The Neumann gap of a polyomino of 16 squares

· · · · · · A · ·
· · · · · · B C D
· · · · E F G · ·
· H I J K · L · ·
M N · O · · · · ·
· · · P · · · · ·

With ∂ψ/∂n = 0 on the boundary of these 16 unit squares, the continuum −∇² has λ₁ = 0. Bound λ₂. Where is its eigenfunction steepest?

Bounds are rounded outwards (lower ones down, upper ones up). Widths come from the printed bounds.

Let m be the mean of ψ on a square. Over adjacent pairs, Σ(m − m′)² ≤ ∫|∇ψ|², and the variance within the squares is at most ∫|∇ψ|²/π². Adding the variances between and within them gives 1/λ₂ ≤ 1/a + 1/π², where a is the gap of the squares' graph Laplacian.

The graph is a tree. Join every pair of squares by its path. By Cauchy–Schwarz, 16/a is at most the largest total length of the paths through one link.

link | smaller side | sizes | each side's summed distances to it | total length
EK | ABCDEFGL | 8, 8 | 22, 20 | 8×8 + 8×22 + 8×20 = 400
EF | ABCDFGL | 7, 9 | 15, 28 | 7×9 + 9×15 + 7×28 = 394
JK | HIJMNOP | 7, 9 | 13, 30 | 7×9 + 9×13 + 7×30 = 390
FG | ABCDGL | 6, 10 | 9, 37 | 6×10 + 10×9 + 6×37 = 372
BG | ABCD | 4, 12 | 4, 48 | 4×12 + 12×4 + 4×48 = 288
IJ | HIMN | 4, 12 | 6, 42 | 4×12 + 12×6 + 4×42 = 288
HI | HMN | 3, 13 | 3, 54 | 3×13 + 13×3 + 3×54 = 240
HN | MN | 2, 14 | 1, 67 | 2×14 + 14×1 + 2×67 = 176
BC | CD | 2, 14 | 1, 61 | 2×14 + 14×1 + 2×61 = 164
JO | OP | 2, 14 | 1, 49 | 2×14 + 14×1 + 2×49 = 140
MN | M | 1, 15 | 0, 81 | 15 + 81 = 96
CD | D | 1, 15 | 0, 75 | 15 + 75 = 90
AB | A | 1, 15 | 0, 63 | 15 + 63 = 78
OP | P | 1, 15 | 0, 63 | 15 + 63 = 78
GL | L | 1, 15 | 0, 55 | 15 + 55 = 70

So a ≥ 1/25 and λ₂ ≥ 0.0398. The Laplacian has the diagonal (1, 3, 2, 1, 2, 2, 3, 2, 2, 3, 2, 1, 1, 2, 2, 1). With 0.0545 taken off it, the pivots are 0.946, 1.89, 1.42, 0.239, 1.95, 1.43, 0.934, 1.95, 1.43, 2.25, 0.664, −0.348, 0.946, 0.118, 1.06, 0.0017. Only L's is negative, so a > 0.0545 and λ₂ ≥ 0.0542. From above, try a bilinear ψ with these corner values:

  ·   ·   ·   ·   ·   · −20 −20   ·   ·
  ·   ·   ·   ·   ·   · −19 −19 −21 −22
  ·   ·   ·   ·  −1  −4 −13 −17 −21 −22
  ·  20  18  13   4  −2 −12 −14   ·   ·
 23  22  19  12   8   4 −14 −14   ·   ·
 23  22  22  11  12   ·   ·   ·   ·   ·
  ·   ·   ·  12  12   ·   ·   ·   ·   ·

Summed from A to P, ∫|∇ψ|² = (6 + 136 + 64 + 6 + 204 + 556 + 82 + 52 + 220 + 292 + 304 + 16 + 6 + 36 + 52 + 4)/6 = 1018/3, ∫ψ² = (13692 + 10468 + 13720 + 16644 + 120 + 2440 + 7096 + 14068 + 8758 + 3220 + 592 + 6568 + 18228 + 16272 + 4180 + 4972)/36 = 70519/18 and ∫ψ = 3/4. Without its mean, ψ gives λ₂ ≤ 0.0867. On triangles of diameter h, Crouzeix–Raviart elements with Liu's correction, and conforming linear ones, give these lower and upper bounds:

h | edges | lower | upper | width/upper | time
1 | 113 | 0.0643 | 0.0877 | 27% | 10 ms
1/2 | 418 | 0.0697 | 0.0792 | 12% | 20 ms
1/4 | 1604 | 0.0722 | 0.0760 | 5.0% | 40 ms
1/8 | 6280 | 0.0733 | 0.0748 | 2.0% | 0.2 s (also bounding λ₃ to λ₆)

As the last mesh also gives λ₃ ≥ 0.257, the level is simple. An accurate trial state spends these percentages of its kinetic energy in each square, uncertified:

 ·  ·  ·  ·  ·  · <1  ·  ·
 ·  ·  ·  ·  ·  ·  6  2 <1
 ·  ·  ·  · 14 24  7  ·  ·
 ·  3 10 14 15  ·  1  ·  ·
<1  2  ·  2  ·  ·  ·  ·  ·
 ·  ·  · <1  ·  ·  ·  ·  ·

F, J and K take 53% of it, on 19% of the area.